Temple's bound for BeHeH₄⁹⁺ as a piece of the face-centred cubic lattice

Nuclei 1–6, of charges 1, 1, 1, 1, 2, 4, are fixed at (0,0,1), (0,1,0), (0,2,1), (1,0,0), (1,1,1) and (2,2,1), in units of 1/√2. An electron in ℝ³, at distances r₁, …, r₆ from them, has H = −½Δ − 1/r₁ − 1/r₂ − 1/r₃ − 1/r₄ − 2/r₅ − 4/r₆ in atomic units. We enclose its ground energy E from a trial function's mean ⟨H⟩ and variance σ².

Bounds are rounded outwards (lower ones down, upper ones up), and gaps come from the printed numbers. Each basis's ⟨H⟩ and Eckart's numerator are rounded up, and ρ and Eckart's denominator down.

The point group is C₁, and no two sites are equivalent. The distances, which the sums use unrounded, are
site | to 1 | to 2 | to 3 | to 4 | to 5 | to 6 | others' charge/distance, summed | ⟨H⟩ in its 1s orbital
1 | 0 | 1 | 1.41 | 1 | 1 | 2 | 6.71 | −5.91
2 | 1 | 0 | 1 | 1 | 1 | 1.73 | 7.31 | −6.26
3 | 1.41 | 1 | 0 | 1.73 | 1 | 1.41 | 7.11 | −6.25
4 | 1 | 1 | 1.73 | 0 | 1 | 1.73 | 6.89 | −6.06
5 | 1 | 1 | 1 | 1 | 0 | 1 | 8.00 | −9.56
6 | 2 | 1.73 | 1.41 | 1.73 | 1 | 0 | 4.36 | −12.4

If ρ is at most the next level, then ⟨(H−E)(H−ρ)⟩ ≥ 0, so E ≥ ⟨H⟩ − σ²/(ρ − ⟨H⟩) once ⟨H⟩ < ρ. Birman–Schwinger with N Sturmian shells on each of the 6 sites and a bounded tail certifies these floors under the first three levels:
N | lowest | second | third | time
2 | −18.1 | −11.4 | −8.95 | 30 ms
4 | −14.1 | −9.64 | −6.81 | 80 ms
6 | −13.1 | −9.44 | −6.72 | 0.3 s
8 | −12.77 | −9.374 | −6.704 | 3.5 s
So take ρ = −9.38.

As a first trial function u, add up
e^(−1.5r₅²) + e^(−12r₅²);
3e^(−1.5r₆²) + 10e^(−12r₆²).
With T = −½Δ and V = T − H, normalized u has ⟨T⟩ = 5.39, ⟨V⟩ = 17.27, ‖Tu‖² = 108.9, 2⟨Tu,Vu⟩ = 348.1 and ⟨V²⟩ = 442.1. So ⟨H⟩ is in [−11.88, −11.87] and σ² = ‖Hu‖² − ⟨H⟩² ≈ 108.9 − 348.1 + 442.1 − 141.0, from unrounded integrals, is at most 62.0, which gives E ≥ −11.88 − 62.0/2.49 ≥ −36.8.

Now give each site Gaussians with exponents 0.3×2.5ʲ, j = 0–31 for s, 1–10 for p, 1–6 for d and 2–4 for f; the interval integrals take 28 s. Temple uses the Ritz vector, and Lehmann's bound is Temple's maximized over the basis, which grows in j or in angular momentum, whichever gives the smaller σ². The split is the percentage of σ² within 0.03 of a site, from 0.03 to 0.3, and beyond 0.3 (uncertified).
basis | size | ⟨H⟩ | σ² ≤ | split | Temple | Lehmann | its gap/(−E)
s, j≤3 | 24 | −11.59 | 54.8 | 35/55/10 | −36.4 | −24.5 | 103%
s, j≤6 | 42 | −12.41 | 48.7 | 84/15/1 | −28.5 | −18.9 | 52%
s, j≤10 | 66 | −12.44 | 10.6 | 93/2/5 | −16.0 | −14.7 | 18%
s, j≤15 | 96 | −12.445 | 1.63 | 64/7/29 | −12.98 | −12.96 | 4.1%
s, j≤20 | 126 | −12.445 | 0.698 | 16/15/69 | −12.68 | −12.64 | 1.6%
sp, j≤20 | 306 | −12.4997 | 0.159 | 68/6/26 | −12.551 | −12.546 | 0.37%
sp, j≤25 | 336 | −12.4997 | 0.0641 | 20/15/65 | −12.521 | −12.516 | 0.13%
spd, j≤25 | 516 | −12.50141 | 0.0138 | 78/4/18 | −12.5059 | −12.5056 | 0.034%
spd, j≤31 | 552 | −12.50141 | 0.00402 | 23/15/62 | −12.5027 | −12.5025 | 0.0087%
spdf, j≤31 | 678 | −12.501456 | 0.00145 | 49/9/42 | −12.50193 | −12.50190 | 0.0036%
In the last row Temple's bound is 0.00145/3.12 ≈ 0.00046 under ⟨H⟩, and beats the Sturmian floor −12.77.

Raising the top exponent from 2861 to 279397 divides σ² by 6.5 and lifts Temple's bound by 3.0, while the unrounded ⟨H⟩ moves by 0.0001. A missing cusp costs variance in proportion to (charge × ψ)² at the site. The best ψ has |ψ| = 0.019 at {1}, |ψ| = 0.033 at {2}, |ψ| = 0.057 at {3}, |ψ| = 0.028 at {4}, |ψ| = 0.45 at {5} and |ψ| = 4.3 at {6}, which, counting every site, predicts shares of <1%, <1%, <1%, <1%, <1% and 100%; within 0.03 of the sites, the row s, j≤10 has <1%, <1%, <1%, <1%, <1% and 100%. In the row s, j≤6, Lehmann's vector cuts Temple's error, measured from −12.501456, 2.5-fold although only 37% of it is the wanted state; 61% is the last row's second Ritz state, at −9.31.

Leaving out some of the 678 functions moves the two unrounded bounds as follows:
left out | ⟨H⟩ rises by | Lehmann falls by
j>10 | 0.00013 | 1.2
exponents up to 0.75 | 0.00020 | 0.00073
p | 0.0044 | 0.032
d | 0.00090 | 0.0063
f | 4.6×10⁻⁵ | 0.00054
those on {1} | 5.6×10⁻⁶ | 7.9×10⁻⁵
those on {2} | 1.1×10⁻⁵ | 0.00017
those on {3} | 4.6×10⁻⁵ | 0.00058
those on {4} | 9.3×10⁻⁶ | 0.00015
those on {5} | 0.0085 | 0.0089
those on {6} | 1.4 | 1.2

With ρ = −11.4 from N = 2, Temple's last gap would be 0.0013 in place of 0.00046. Lehmann's method with two levels under ρ = −6.71 gives E ≥ −12.50170. Its floor for the second level, with the second Ritz value, puts that level in [−9.31296, −9.31281], which is [3.18849, 3.18889] above E. By Eckart's inequality, at most (⟨H⟩ − E)/(ρ − E) ≤ 0.00025/3.12 ≤ 8.1×10⁻⁵ of the last Ritz vector's squared norm lies outside the true state. Altogether −12.5017 ≤ E ≤ −12.501456.